Glauber dynamics of the Ising antiferromagnet on the diamond chain

Every site of the diamond chain (each hub site has 4 slanted bonds; each side site has 2 slanted bonds and 1 vertical bond) has a spin + or −. A configuration's weight has a factor 3/5 per slanted bond with equal spins and 1/4 per vertical bond with equal spins. At rate 1 each site is redrawn given the rest. Bound the generator's least nonzero decay rate Δ, for all large periodic systems whose length is a multiple of 6 cells.

All bounds and ranges are rounded outwards (lower limits down, upper ones up). The percentage width comes from the printed bounds.

Dobrushin's bound. A one-site difference between two coupled copies heals at rate 1. It spreads to a neighbour no faster than its influence, the total variation by which it changes that neighbour's law. So Δ ≥ 1 − Σ influence. Throughout, outside neighbours are treated as independent, even if shared or adjacent, which only adds cases. A site's law, as one neighbour (the partner) changes, with one row for each value of its odds:
other neighbours | odds +:− without the partner | P(+) if the partner is +, − | influence
hub site, slanted bond:
slanted +++ | 27:125 | 81/706, 9/34 | 900/6001
slanted ++− | 3:5 | 9/34, 1/2 | 4/17
slanted +−− | 5:3 | 1/2, 25/34 | 4/17
slanted −−− | 125:27 | 25/34, 625/706 | 900/6001
side site, slanted bond:
slanted +, vertical + | 3:20 | 9/109, 1/5 | 64/545
slanted +, vertical − | 12:5 | 36/61, 4/5 | 64/305
slanted −, vertical + | 5:12 | 1/5, 25/61 | 64/305
slanted −, vertical − | 20:3 | 4/5, 100/109 | 64/545
side site, vertical bond:
slanted ++ | 9:25 | 9/109, 36/61 | 3375/6649
slanted +− | 1:1 | 1/5, 4/5 | 3/5
slanted −− | 25:9 | 25/61, 100/109 | 3375/6649
Here weighting hub and side sites 75:89 multiplies each term by the neighbour's weight over the site's, and 1 − max((356/75)·64/305, (150/89)·4/17 + 1·3/5) gives Δ ≥ 26/7565.

Pairs. Minus the generator is a sum H of projectors hₓ = 1 − (conditional average over site x), which commute unless adjacent, so H² ≥ H + Σ{h,h′} over bonds. Also {h,h′} ≥ −c(th + h′/t) for any t > 0, with c the two sites' maximal correlation given the rest. The largest distinct values:
bond | their odds without each other | joint weights | c²
slanted | 27:125, 3:20 | [[81,900], [625,2500]] | 360000²/(981·3125·706·3400) = 0.0176
slanted | 27:125, 12:5 | [[324,225], [2500,625]] | 360000²/(549·3125·2824·850) = 0.0315
slanted | 3:5, 3:20 | [[9,100], [25,100]] | 1600²/(109·125·34·200) = 0.0276
slanted | 3:5, 12:5 | [[36,25], [100,25]] | 1600²/(61·125·136·50) = 0.0494
vertical | 9:25, 9:25 | [[81,900], [900,625]] | 759375²/(981·1525·981·1525) = 0.258
vertical | 9:25, 1:1 | [[9,36], [100,25]] | 3375²/(45·125·109·61) = 0.305
vertical | 1:1, 1:1 | [[1,4], [4,1]] | 15²/(5·5·5·5) = 9/25
So c ≤ 0.2223 on slanted bonds and 3/5 on vertical bonds. Then weighting hub and side sites 58:65 multiplies each term by the neighbour's weight over the site's, and 1 − max((130/29)·0.2223, (116/65)·0.2223 + 1·3/5) gives Δ ≥ 0.00328.

The coefficient of h may depend on the other sites, which h leaves alone. An exact check shows {h,h′} + ah + a′h′ ≥ 0 with these a, listed by the site's odds without its partner, for partner +, −:
hub site, slanted bond: 27:125 → 0.228, 0.13; 3:5 → 0.261, 0.228; 5:3 → 0.228, 0.261; 125:27 → 0.13, 0.228
side site, slanted bond: 3:20 → 0.087, 0.134; 12:5 → 0.225, 0.178; 5:12 → 0.178, 0.225; 20:3 → 0.134, 0.087
side site, vertical bond: 9:25 → 0.738, 0.462; 25:9 → 0.462, 0.738; 1:1 → 0.601, 0.601
Over its bonds, a site's a add up, for example, to 0.13 + 3·0.261 = 0.913 amid slanted +++− (hub); 2·0.228 + 2·0.228 = 0.912 amid slanted ++−− (hub); 3·0.261 + 0.13 = 0.913 amid slanted +−−− (hub); 2·0.225 + 0.462 = 0.912 amid slanted ++, vertical − (side); 0.134 + 0.178 + 0.601 = 0.913 amid slanted +−, vertical + (side); 0.178 + 0.134 + 0.601 = 0.913 amid slanted +−, vertical − (side); 2·0.225 + 0.462 = 0.912 amid slanted −−, vertical + (side). The largest possible sum is 0.913, so Δ ≥ 0.087.

Clusters. A semidefinite program shares the products in H² among the bonds and the connected sets of k sites, so that each set's Σb{h,h′} + Σah is ≥ 0 for every boundary. Then Δ ≥ 1 − Σa, summed over the sets that contain a site.
k | shapes | boundary cases | Δ ≥ (each a constant) | Δ ≥ (each a depends on the neighbours) | unknowns in the latter | seconds
2 | 2 | 22 | 0.00358 | 0.0891 | 22 | 0.02
3 | 3 | 81 | 0.418 | 0.428 | 76 | 0.1
4 | 3 | 148 | 0.433 | 0.435 | 114 | 0.7
5 | 5 | 364 | 0.438 | 0.442 | 189 | 16
Without the positive products of non-neighbours, k = 5 gives 0.437.

Upper bound. Δ ≤ ⟨H²⟩/⟨H⟩ for any test function. Take Σεₓuₓ, with u = 1, −1 on +, − and ε having phases in multiples of π/3 whose differences have mean cosine 0 on slanted bonds and −1 on vertical bonds (averaging over the pattern's symmetric images gives every such bond that mean), of size 1:4 on hub and side sites. With dₓ = hₓuₓ, the ratio is 1 + 2Σ_bonds Re(ε*ε′)⟨dd′⟩/Σ_sites |ε|²⟨d²⟩. Each average lies between its extremes over all boundary conditions of a surrounding patch:
patch | ⟨d²⟩ hub | ⟨d²⟩ side | ⟨dd′⟩ slanted | ⟨dd′⟩ vertical | Δ ≤
6 sites (0.01 s) | 0.895 to 0.906 | 0.674 to 0.677 | 0.15 to 0.153 | 0.3705 to 0.3712 | 0.475
10 sites (0.02 s) | 0.8969 to 0.8972 | 0.67547 to 0.67552 | 0.15071 to 0.15074 | 0.37084 to 0.37087 | 0.473
14 sites (0.04 s) | 0.897088 to 0.897094 | 0.675495 to 0.675496 | 0.150726 to 0.150728 | 0.370856 to 0.370857 | 0.473
20 sites (0.7 s) | 0.89709 to 0.897091 | 0.675495 to 0.675496 | 0.150727 to 0.150728 | 0.370856 to 0.370857 | 0.473
Per cell, the last is 1 + (−32·0.370856)/(0.897091 + 32·0.675496). So 0.442 ≤ Δ ≤ 0.473, a width of 6.6% of the upper bound.